An infinite linear chain of F, with a cell of 2 bohr and model ions

The chain runs along x with period a = 2 bohr, and each cell holds F at (0, 0, 0), given as (x/a, y, z) with y and z in bohr. The atoms are clamped model ions, with Z = 7, r_c = 0.49 for F. They repel as point charges, and attract an electron by −Z[erf(2r/r_c + 2) + erf(2r/r_c − 2)]/2r. Electrons, N = 7 per cell, move in all of three-dimensional space with kinetic energy p²/2 and repulsion 1/r (atomic units). Bound the ground-state energy per cell, e, in the limit of long periodic supercells. Then do the same for a second geometry (linear chain), with N = 7. That chain runs along x with period a = 3.6 bohr, and each cell holds F at (0, 0, 0), given as (x/a, y, z) with y and z in bohr.

Bounds are rounded outwards (lower ones down, upper ones up). Gaps, percentages and bounds on energy differences come from the printed numbers.

From below. Replace the repulsion by erf(r/s)/r with s = 0.83, which is smaller and has a positive Fourier transform. Its energy then lies above its tangent at any reference charge (Onsager). Neutralize each ion by Gaussian clouds ∝ exp(−r²/w²), with the charges 4.5 (w = 0.96) + 2.5 (w = 2). The electrons become independent, and a cloud of charge q adds q erf(r/√(w² + s²))/r to its ion's potential, which makes it short-ranged:

r | 0.2 | 0.5 | 1 | 2
F | 3.6 | −2.2 | −2.5 | −0.30

The constants per cell are −N/(s√π) = −4.758 for the electrons' self-energy, −13.735 for the clouds', and 4.621 from the leftover repulsions Σqq′ erfc(d/√(w² + w′² + s²))/d between sites at distance d. They come from these pairs, at unrounded d:

pair | d | number per cell | energy
F–F | 2.000 | 1 | 4.433
F–F | 4.000 | 1 | 0.183
F–F | 6.000 | 1 | 0.005
others | – | – | 0.0001

Neumann walls can only lower the levels, so cut space at a centred tube of cross-section 8 × 8. Outside it the potential exceeds −0.011, and electrons that find no lower level are placed at that floor. Each screened ion's potential is negative from the walls on, so adding its mirror images lowers the potential inside and makes it periodic. Those bands are certified with 2138 cosine and plane waves, where a Schur complement for the others costs 0.0041, and on 32 k-points, where concavity in k costs 0.0084. With both allowances they sum to at least −6.426, and the occupied ones, with all but the farthest waves' part of that complement, are:

band | parity | near k = 0 | sampled range | electrons | energy
1 | even in y, even in z | −2.377 | −2.377 to −1.371 | 2 | −3.988
2 | even in y, even in z | −0.079 | −0.935 to 0.161 | 1.25 | −0.471
3 | odd in y, even in z | −0.869 | −0.869 to 0.248 | 1.63 | −0.976
4 | even in y, odd in z | −0.869 | −0.869 to 0.248 | 1.62 | −0.976
The floor takes the other 0.5 of the 7 electrons, with energy −0.006. The energies total −6.417. Concavity, the farthest waves and rounding take off another 0.009.

From above. Take Bloch orbitals that vanish on the walls (1891 waves, periodic parts frozen around each of 11 k-points). Confining the electric field to the tube can only raise its energy (Thomson), which bounds the electrostatics by an Ewald sum over mirror images, whose cores only repel. The freezing damps exchange at separation r by no more than a factor 1 − (r/12)², and what lies beyond is negative and dropped.

trial state | kinetic | ions and Hartree ≤ | exchange ≤ | e ≤ | time
unpolarized | 10.171 | −23.013 | −3.491 | −16.33 | 5 s

The lower bound depends on the clouds as follows, each with its own s. The sums list the three constants in the order above, and gaps are relative to the trial state's exchange energy.

clouds | s | constants + bands | e ≥ | gap to −16.33, over 3.491 | time
points (w = 0) | 1.5 | −2.633 − 18.430 + 1.456 − 5.179 | −24.79 | 242% | 2 s
7 (w = 1.3) | 0.87 | −4.539 − 13.592 + 4.093 − 6.354 | −20.40 | 117% | 4 s
4.5 (w = 0.96) + 2.5 (w = 2) | 0.83 | −4.758 − 13.735 + 4.621 − 6.426 | −20.30 | 114% | 3 s

At fixed clouds, s trades two losses, measured here in the best trial state: the dropped repulsion erfc(r/s)/r, mirror images included, and the energy of the density's fluctuations about its mean.

s | dropped repulsion | fluctuations | constants + bands | e ≥
0.37 | 0.288 | 7.43 | −10.674 − 14.999 + 3.945 − 3.173 | −24.91
0.58 | 0.737 | 3.84 | −6.809 − 14.496 + 4.189 − 4.268 | −21.39
0.83 | 1.56 | 2.13 | −4.758 − 13.735 + 4.621 − 6.426 | −20.30
1 | 2.28 | 1.54 | −3.949 − 13.168 + 5.001 − 8.455 | −20.58
1.2 | 3.26 | 1.10 | −3.291 − 12.486 + 5.526 − 11.228 | −21.48

The walls can also be moved in. The spreads are the electrons' uncertified rms y and z.

tube | potential outside ≥ | e ≥ (Neumann) | spread | e ≤ (Dirichlet) | spread
5 × 5 | −0.21 | −20.71 | some at the floor | −15.81 | 0.783, 0.783
6 × 6 | −0.082 | −20.41 | some at the floor | −16.12 | 0.856, 0.856
8 × 8 | −0.011 | −20.30 | some at the floor | −16.33 | 0.950, 0.950

So −20.30 ≤ e ≤ −16.33, a gap of 0.567 per electron. Per cell it is 114% of the trial exchange energy and 24% of the upper bound's size. Narrowing the tube to 5 × 5 costs 0.41 below and 0.52 above, and there the proved floor outside, which is not sharp, limits the Fermi level. At s = 0.83 the two losses make up 39.3% and 53.7% of the gap, and the band sum's allowances 0.3%, which leaves 6.7% for the rest.

The second chain. With s = 1 and the clouds 3.7 (w = 0.99) + 3.3 (w = 1.6), the pair terms include 0.246 from 1 F–F at 3.600. In a tube of 8 × 8, the floor outside is −0.0025 and the bands fill to −0.110:

band | parity | near k = 0 | sampled range | electrons | energy
1 | even in y, even in z | −1.419 | −1.419 to −1.320 | 2 | −2.744
2 | even in y, even in z | 0.021 | −0.433 to 0.021 | 1.34 | −0.412
3 | even in y, odd in z | −0.266 | −0.266 to −0.110 | 1.83 | −0.372
4 | odd in y, even in z | −0.266 | −0.266 to −0.110 | 1.83 | −0.372
The energies total −3.900. Concavity, the farthest waves and rounding take off another 0.009.

trial state | kinetic | ions and Hartree ≤ | exchange ≤ | e ≤ | time
unpolarized | 7.649 | −22.535 | −3.021 | −17.90 | 3 s

clouds | s | constants + bands | e ≥ | gap to −17.90, over 3.021 | time
points (w = 0) | 1.7 | −2.323 − 16.262 + 0.037 − 4.820 | −23.37 | 181% | 5 s
7 (w = 1.2) | 1 | −3.949 − 14.035 + 0.133 − 3.220 | −21.08 | 105% | 6 s
3.7 (w = 0.99) + 3.3 (w = 1.6) | 1 | −3.949 − 13.439 + 0.246 − 3.909 | −21.06 | 105% | 6 s

s | dropped repulsion | fluctuations | constants + bands | e ≥
0.45 | 0.265 | 5.98 | −8.776 − 15.037 + 0.142 − 1.500 | −25.18
0.7 | 0.647 | 3.09 | −5.642 − 14.391 + 0.176 − 2.186 | −22.05
1 | 1.30 | 1.70 | −3.949 − 13.439 + 0.246 − 3.909 | −21.06
1.2 | 1.83 | 1.23 | −3.291 − 12.761 + 0.317 − 5.461 | −21.20
1.5 | 2.71 | 0.809 | −2.633 − 11.753 + 0.467 − 7.968 | −21.89

tube | potential outside ≥ | e ≥ (Neumann) | spread | e ≤ (Dirichlet) | spread
5 × 5 | −0.11 | −21.40 | 0.961, 0.961 | −17.41 | 0.826, 0.804
6 × 6 | −0.032 | −21.16 | 0.969, 0.968 | −17.75 | 0.860, 0.885
8 × 8 | −0.0025 | −21.06 | 0.955, 0.955 | −17.90 | 0.950, 0.923

So −21.06 ≤ e ≤ −17.90, a gap of 0.451 per electron. Per atom, the second energy minus the first lies between −4.73 and 2.40, though the upper bounds alone differ by −1.57.